Cutting a C₂₃H₁₇ anion with four hexagons into fragments: lower bounds in the Hubbard model

The neutral parent is C₂₃H₁₇, with the SMILES [CH](C=Cc1ccccc1)c1ccc2c(ccc3ccccc32)c1. Its 23 carbons, numbered in that order, have one π orbital each, and the 26 bonds are 1–2–…–9, 10–11–…–22, 1–10, 4–9, 10–23, 13–22, 14–23 and 17–22. The Hamiltonian is H = −t Σ hᵢⱼ + U Σ nᵢ↑nᵢ↓, where hᵢⱼ = Σσ (c†ᵢσ cⱼσ + h.c.) hops along a bond. Here t = 1 and U = 2, so energies are in units of t.

We bound E₀, the lowest energy of this finite lattice model with 24 π electrons, using interacting pieces of at most six atoms.

Bounds are rounded outwards (lower ones down, upper ones up, after a tiny safety margin that can shift even round values), unless marked “about”. Gaps and percentages come from the printed numbers.

From above, the best determinant found gives −18.795 and a matrix-product state of bond dimension 300 gives E₀ ≤ −20.249, with a hopping energy of −29.9. For a lower bound, put xᵢ = nᵢ − 1 and qᵢ = xᵢ²/2. Since Σxᵢ = 1, the on-site terms equal 2Σqᵢ + 1, and any multiple μ(Σxᵢ − 1) can be subtracted. If H is cut into pieces, E₀ is at least the sum of their lowest eigenvalues, each taken over all electron numbers N and spins S (Anderson's bound).

Start with the bonds. Each term is shared equally among those of the 26 pieces that contain it. Here μ = 2.4, which leaves a constant of 3.4. Like pieces share a row.

piece | how many | N, S | energy ≥
−h₁₂ + q₁ + q₂ − 1.2(x₁ + x₂) | 11 | 3, 1/2 | −1.701
−h₁,₁₀ + q₁ + (2/3)q₁₀ − 1.2x₁ − 0.8x₁₀ | 12 | 2, 0 | −1.653
−h₁₃,₁₄ + (2/3)(q₁₃ + q₁₄) − 0.8(x₁₃ + x₁₄) | 3 | 2, 0 | −1.695

So E₀ ≥ 3.4 − 11×1.701 − 12×1.653 − 3×1.695 = −40.232. The pieces' ground states disagree: ⟨q₁⟩ is 0.206 in {1, 10} but 0.250 in {1, 2} (the symmetry-averaged trial state has 0.202). Moving a little of a term to the piece where it contributes the higher energy raises the sum.

The next table tunes the shares, then adds a free-electron piece that spans the whole graph (its minimum is −Σ|one-electron levels|), and then lets overlapping pieces trade terms Sᵢ·Sⱼ, xᵢxⱼ and longer hops that cancel in the sum. Each entry has its own tuned μ. A linking piece is a bond that those rings miss, with its neighbours if that makes at most six.

pieces | how many | atoms in each | equal | tuned | free piece | trades | gap/hopping energy | seconds
bonds | 26 | 2 | −38.90 | −38.77 | −26.84 | −26.84 | 22% | 6.0
stars (an atom and its neighbours) | 23 | 3–4 | −24.97 | −23.35 | −23.15 | −22.85 | 8.7% | 9.2
connected triples | 35 | 3 | −27.10 | −25.97 | −23.98 | −23.63 | 11% | 16
hexagons with linking pieces | 8 | 4–6 | −24.11 | −23.20 | −22.24 | −21.83 | 5.3% | 19
connected sets of four | 53 | 4 | −27.28 | −22.89 | −22.75 | −21.78 | 5.1% | 77
bonds with all their neighbours | 26 | 4–6 | −25.09 | −22.70 | −22.56 | −21.30 | 3.5% | 62

For the bonds with all their neighbours, the three steps remove 49%, 3% and 26% of the equal shares' gap. The connected sets of four end above the hexagons with linking pieces, although the latter have up to six atoms. Without the free piece, the tuned bonds do worse than simply dropping U, which gives about −31.37.

Here is a whole certificate on the hexagons with linking pieces, with the shares from the column “tuned” rounded. Here μ = 0.7, which leaves a constant of 1.7. A piece's slack is its mean in the trial state less its bound.

piece | copies | N, S | energy ≥ | slack
−0.3h₁₂ − 0.5h₂₃ − 0.2h₃₄ + 0.2q₁ + 0.9q₂ + 0.8q₃ + 0.1q₄ − 0.1(x₁ + x₄) − 0.3x₂ − 0.2x₃ | 1 | 5, 1/2 | −1.004 | 0.111
−0.5h₁₂ − 0.2h₁,₁₀ − 0.3h₂₃ + 0.8q₁ + 0.9q₂ + 0.2q₃ + 0.1q₁₀ − 0.2(x₁ + x₂) − 0.1(x₃ + x₁₀) | 1 | 5, 1/2 | −0.992 | 0.105
−0.2h₁₂ − 0.8h₁,₁₀ − 0.6h₁₀,₁₁ − 0.5h₁₀,₂₃ + q₁ + 0.1(q₂ + q₂₃) + 1.5q₁₀ + 0.2q₁₁ − 0.4x₁ − 0.1x₂ − 0.2x₁₀ | 1 | 5, 1/2 | −1.933 | 0.194
−0.2h₂₃ − 0.8h₃₄ − 0.5(h₄₅ + h₄₉) + 0.1(q₂ + q₅ + q₉) + q₃ + 1.5q₄ − 0.1x₂ − 0.4x₃ − 0.2x₄ | 1 | 5, 1/2 | −1.838 | 0.184
−0.5(h₄₅ + h₄₉) − (h₅₆ + h₆₇ + h₇₈ + h₈₉) + 0.4q₄ + 1.9(q₅ + q₉) + 2(q₆ + q₇ + q₈) − 0.4x₄ − 0.7(x₅ + x₆ + x₇ + x₈ + x₉) | 1 | 6, 0 | −4.523 | 0.086
−0.4h₁₀,₁₁ − 0.5(h₁₀,₂₃ + h₁₃,₁₄) − (h₁₁,₁₂ + h₁₂,₁₃ + h₁₄,₂₃) + 0.4q₁₀ + 1.8q₁₁ + 2q₁₂ + 0.9q₁₃ + q₁₄ + 1.9q₂₃ − 0.4(x₁₀ + x₁₃) − 0.7(x₁₁ + x₁₂ + x₂₃) − 0.3x₁₄ | 1 | 7, 1/2 | −4.324 | 0.588
−0.5h₁₃,₁₄ − (h₁₃,₂₂ + h₁₄,₁₅ + h₁₅,₁₆ + h₁₆,₁₇) − 0.6h₁₇,₂₂ + 1.1(q₁₃ + q₁₇) + q₁₄ + 2(q₁₅ + q₁₆) + 1.3q₂₂ − 0.3(x₁₃ + x₁₇) − 0.4x₁₄ − 0.7(x₁₅ + x₁₆) − 0.2x₂₂ | 1 | 6, 0 | −5.144 | 1.283
−(h₁₇,₁₈ + h₁₈,₁₉ + h₁₉,₂₀ + h₂₀,₂₁ + h₂₁,₂₂) − 0.4h₁₇,₂₂ + 0.9q₁₇ + 2(q₁₈ + q₁₉ + q₂₀ + q₂₁) + 0.7q₂₂ − 0.4x₁₇ − 0.7(x₁₈ + x₁₉ + x₂₀ + x₂₁) − 0.5x₂₂ | 1 | 6, 0 | −5.222 | 0.479

So E₀ ≥ 1.7 − 1.004 − 0.992 − 1.933 − 1.838 − 4.523 − 4.324 − 5.144 − 5.222 = −23.280. The slacks add up to 3.030, which is this certificate's gap up to rounding, and 42% of that lies in the piece on {13, 14, 15, 16, 17, 22}. The best entry in the table of all the cuts gives −21.30 ≤ E₀ ≤ −20.249.